Second-order bounds on the double occupancy of H in germane

Germane, GeH₄, is a regular tetrahedron with twofold axes x, y and z. It has Ge–H = 1.54 Å. Ĥ is the Coulomb Hamiltonian of 8 electrons (28 more are frozen) in 8 orbitals: 4a₁² 4t₂⁶ of Hartree–Fock (RHF) in cc-pVDZ, and the 4 virtual combinations closest to the STO-3G space. Its rounded integrals define a finite-basis problem, not the continuum one. Energies are in Eh, with totals counted from E(RHF) = −2077.643 Eh. The Fock levels are 4a₁ −0.738 (59% on Ge), 4t₂ −0.471 (60% on H), 5a₁ 0.384 (60% on H) and 5t₂ 0.431 (61% on Ge). Percentages are uncertified weights of orbitals on sets of like atoms and, below, of vectors in excitations i → a of the RHF determinant (only the largest are listed).

ψ is the lowest of 468 ¹A states (in D₂), and A is the double occupancy of H, n↑n↓ in its atomic 1s orbital, averaged over the 4 such atoms. Operators are projected on these states. Atomic orbitals are the valence STO-3G functions, projected on the active orbitals and Löwdin-orthogonalized. Enclose ⟨A⟩ in ψ with a width quadratic in the error of the trial states φ: the normalized Møller–Plesset wavefunctions through a given order. A sharp floor under the second level may be used. Bounds are rounded outwards. Widths are taken from the printed bounds; other table entries, intermediate steps and diagnostics use unrounded values.

As exceptions, shares of the width and ratios quoted in the text come from the printed numbers. The bound s on the sine of φ's angle to ψ is rounded up.

On the ¹A states, verified factorizations give A₋ = 0 ≤ A ≤ A₊ = 1. The second ¹A level (87% 4t₂ → 5t₂), rounded down, is β = 0.531. A verified Cholesky factorization of Ĥ − β plus a rank-one term proves that only ψ lies below it (this step needs the whole matrix, and is not timed below). Let E and a be the means in φ, r = (Ĥ − E)φ, σ = ‖r‖ and f = (A − a)φ. By Temple and Eckart, the sine of φ's angle to ψ is at most s = σ/√(σ² + (β − E)²).

For x ⊥ φ, subtracting [Ĥ, |x⟩⟨φ| − |φ⟩⟨x|] from A leaves ⟨A⟩ unchanged since ψ is an eigenstate (the hypervirial theorem). In φ, the mean becomes a′ = a − 2⟨r, x⟩ and the spread ρ = ‖f − Kx‖, where K is Ĥ − E projected off φ. Splitting ψ along and across φ then puts ⟨A⟩ between a′ ∓ 2sρ + s²(A∓ − a′ ∓ 2σ‖x‖), and solving Kx ≈ f removes the term linear in s.

Order 3 has E = −0.0532 and σ = 0.02027, so s = 0.02027/√(0.02027² + 0.5842²) ≈ 0.0347. It has a = 0.25704, ‖f‖ = 0.2129 and ⟨r, f⟩ = 0.00185. On f, K has mean 0.86505 and root mean square 0.89872, so the best multiple is x = (0.86505/0.89872²) f = 1.07 f, with ρ = 0.2129×√(1 − (0.86505/0.89872)²) ≈ 0.0577. With x minimizing ρ among m vectors f, Kf, …:
m | ms | ρ | ‖x‖ | a′ | 2sρ | lower | upper
0 | – | 0.213 | 0 | 0.25704 | 0.0148 | 0.241 | 0.273
1 | 0.5 | 0.0577 | 0.228 | 0.25308 | 0.00400 | 0.2487 | 0.2580
2 | 2 | 0.0148 | 0.264 | 0.25314 | 0.00102 | 0.2518 | 0.2551
4 | 3 | 0.00302 | 0.268 | 0.25333 | 0.000209 | 0.2528 | 0.2545
8 | 4 | 0.000104 | 0.269 | 0.25331 | 7.20×10⁻⁶ | 0.2529 | 0.2543

At m = 8 the bounds are 0.25331 − 7.20×10⁻⁶ − 0.00120×(0.253 + 0.011) and 0.25331 + 7.20×10⁻⁶ + 0.00120×(0.747 + 0.011). The two terms in ρ are then 1.0% of the width, against 92% at m = 0. The last x is 65% 4t₂ → 5t₂, 14% 4a₁ → 5a₁ and 7.4% 4t₂² → 5t₂², and its largest contributions to a′ − a are −0.00093 (4t₂² → 5t₂²), −0.00047 (4t₂² → 5a₁ 5t₂) and −0.00044 (4a₁ 4t₂ → 5a₁ 5t₂).

Diagonalization gives 0.2532846, from which these errors are counted. Each row uses the first m within 15% of its best width, and the last column divides its width by 0.0541, the distance from RHF's 0.3074 to the uncertified true 0.2533 (A₋ or A₊ marks a bound no better than that):
φ | dimension | σ | s | error of a | of the last a′ | width at m = 0 | m used | lower | upper | relative width
RHF | 1 | 0.254 | 0.432 | 0.054 | −0.0027 | 0.59 | 4 | 0.16 | 0.43 | 5.0
order 1 | 45 | 0.0961 | 0.165 | 0.023 | 5.4×10⁻⁵ | 0.18 | 4 | 0.243 | 0.277 | 0.63
order 2 | 319 | 0.0429 | 0.0734 | 0.0093 | 8.2×10⁻⁵ | 0.069 | 8 | 0.2518 | 0.2576 | 0.11
order 3 | 463 | 0.0203 | 0.0347 | 0.0038 | 2.7×10⁻⁵ | 0.032 | 8 | 0.2529 | 0.2543 | 0.026
order 4 | 468 | 0.00969 | 0.0166 | 0.0015 | 6.9×10⁻⁶ | 0.016 | 8 | 0.25321 | 0.25351 | 0.0055
order 6 | 468 | 0.00220 | 0.00377 | 0.00024 | 3.9×10⁻⁷ | 0.0033 | 8 | 0.253280 | 0.253297 | 0.00031
order 8 | 468 | 0.000495 | 0.000847 | 3.7×10⁻⁵ | 2.1×10⁻⁸ | 0.00073 | 16 | 0.2532844 | 0.2532852 | 1.5×10⁻⁵

From order 1 to order 8, s falls 190-fold, the plain width 250-fold and the corrected one 42000-fold. The RHF value, 0.307371398, is first excluded by order 1, and order 8 proves that correlation in this space lowers ⟨A⟩ by 0.0540861 to 0.0540870.

Changing Ge–H from 1.54 Å, with new orbitals, order 8 gives:
Ge–H | RHF | range | s | m | ρ | a′ | lower | upper
1.30 Å | 0.305 | [0, 1] | 0.00036 | 16 | 1.2×10⁻⁸ | 0.2629744 | 0.2629743 | 0.2629745
1.80 Å | 0.308 | [0, 1] | 0.0023 | 16 | 5.1×10⁻⁸ | 0.2358721 | 0.2358708 | 0.2358761
2.10 Å | 0.307 | [0, 1] | 0.0073 | 8 | 0.00015 | 0.208165 | 0.208152 | 0.208209
2.50 Å | 0.311 | [0, 1] | 0.031 | 8 | 0.00015 | 0.16794 | 0.16777 | 0.16872

So ⟨A⟩ falls at each step from 1.30 Å to 2.50 Å.